Weighted Anderson clusters for a spin-(1, 1, ½) Heisenberg strip with three sites, one triangle and one pendant spin per cell

Each cell n ∈ ℤ has spins aₙ, bₙ and cₙ of lengths 1, 1 and ½ (ħ = 1), and

H = Σₙ [aₙ·bₙ + aₙ·cₙ + cₙ·aₙ₊₁ + aₙ·aₙ₊₁].

Bound the ground-state energy per cell, e, by sharing each coupling among its copies in a finite cluster, equally and then optimally.

Gaps come from the printed, rounded bounds.

If the translates of K add up to H, then e is at least K's lowest level. All bounds are verified and rounded outwards. On the consecutive sites a₁, b₁, c₁, a₂ (written a₁…a₂), equal shares give

K = a₁·b₁ + a₁·c₁ + c₁·a₂ + a₁·a₂.

For total spin ½, with a₁ + b₁ and a₁ + b₁ + c₁ of lengths (0, ½), (1, ½), (1, 3/2) or (2, 3/2), the matrix is [[−3, √2/6, −2/3, 0], [√2/6, −11/6, √2/6, −√10/6], [−2/3, √2/6, −29/12, −√5/12], [0, −√10/6, −√5/12, −3/4]]. The sectors of K begin at −3.5 for total spin ½ (4 multiplets), −3 for 3/2 (5), −0.5 for 5/2 (3) and 3 for 7/2 (1). So e ≥ −3.5.

On c₁…a₃, equal shares give

K = a₂·b₂ + a₂·c₂ + (1/2) (c₁·a₂ + c₂·a₃) + a₂·a₃.

The sectors of K begin at −2.75 for total spin 0 (4 multiplets), −3.175 for 1 (9), −(17 + √113)/8 ≈ −3.454 for 2 (8), −0.711 for 3 (4) and 3 for 4 (1). So e ≥ −3.454.

The lowest multiplet has ⟨c₁·a₂⟩ = −0.51 and ⟨c₂·a₃⟩ = 0.50. To first order, moving part of a positive coupling to a copy with a higher mean raises the level. Optimizing and rounding gives

K = a₂·b₂ + a₂·c₂ + 0.3 c₁·a₂ + 0.7 c₂·a₃ + a₂·a₃.

The sectors of K begin at −3.05 for total spin 0, −(101 + √921)/40 ≈ −3.284 for 1, −3.260 for 2, −0.618 for 3 and 3 for 4. So e ≥ −3.284.

Matrix-product states of bond dimension χ give e ≤ −2.684 (χ = 2), −2.825 (χ = 4), −2.881 (χ = 8), −2.893 (χ = 16), −2.897 (χ = 32) and −2.898 (χ = 48). For 9 of the 16 clusters tried, picked by their results, the table has the lower bound with equal shares, that level's total spin, and the bound with optimized shares. A gap is the distance to −2.898 as a fraction of |e| ≈ 2.898.

cluster | spins | states | equal shares | total spin | gap | optimized | gap | time
a₁…a₂ | 4 | 54 | −3.5 | ½ | 21% | −3.5 | 21% | 0.01 s
a₁…b₂ | 5 | 162 | −3.240 | ½ | 12% | −3.240 | 12% | 0.02 s
a₁…c₂ | 6 | 324 | −3.568 | 1 | 23% | −3.230 | 11% | 0.05 s
a₁…a₃ | 7 | 972 | −3.205 | 1 | 11% | −2.994 | 3.3% | 0.1 s
b₁…c₃ | 8 | 1944 | −3.550 | degenerate | 22% | −3.222 | 11% | 0.07 s
c₁…a₄ | 8 | 1944 | −3.208 | ½ | 11% | −2.994 | 3.3% | 0.2 s
a₁…b₃ | 8 | 2916 | −3.070 | 1 | 5.9% | −2.990 | 3.2% | 0.2 s
a₁…c₃ | 9 | 5832 | −3.282 | ½ | 13% | −2.989 | 3.1% | 0.6 s
a₁…a₄ | 10 | 17496 | −3.107 | ½ | 7.2% | −2.955 | 2.0% | 1 s

So −2.955 ≤ e ≤ −2.898. The lower bound comes from the row a₁…a₄, by a separate certificate that is not printed. The cluster b₁…c₃, which cuts a₁·b₁, a₁·c₁, a₁·a₂ on the left and c₃·a₄, a₃·a₄ on the right, leaves an optimized gap of 0.324, which is 3.5 times the 0.092 of a₁…b₃, which cuts c₀·a₁, a₀·a₁ on the left and a₃·c₃, a₃·a₄ on the right. On a₁…b₃ optimizing gains 0.080. With the rest kept equal, reweighting aₙ·bₙ alone recovers 5% of the unrounded gain; aₙ·cₙ alone, 2%; cₙ·aₙ₊₁ alone, 2%; aₙ·aₙ₊₁ alone, under 0.1% (separate gains need not add up).

On a₁…a₄, the rounded shares below, listed from left to right, prove e ≥ −2.958. This cluster's −2.955 in the table above uses the shares before rounding. At the optimum, some state of the lowest level gives all copies of a term one mean. The means are uncertified.

term | copies' means at equal shares | new shares | common mean at the optimum | trial state
aₙ·bₙ | −1.82, −1.58, −1.54 | 0.04, 0.53, 0.43 | −1.582 | −1.615
aₙ·cₙ | −0.17, −0.24, 0.26 | 0.23, 0.52, 0.25 | −0.215 | −0.296
cₙ·aₙ₊₁ | −0.44, −0.29, −1.00 | 0.36, 0.51, 0.13 | −0.339 | −0.296
aₙ·aₙ₊₁ | −0.70, −0.77, −1.02 | 0.3, 0.5, 0.2 | −0.818 | −0.691

With coupling J on aₙ·aₙ₊₁, the cluster c₁…a₃ has these rounded best shares. The upper bounds use χ ≤ 16.

J | equal-share bound | shares of cₙ·aₙ₊₁ | e ≥ | e ≤
0.25 | −2.849 | 0.7, 0.3 | −2.835 | −2.758
0.5 | −2.848 | 0.494, 0.506 | −2.842 | −2.713
1.5 | −4.194 | 0.25, 0.75 | −3.968 | −3.335
2 | −5.003 | 0.2, 0.8 | −4.759 | −3.893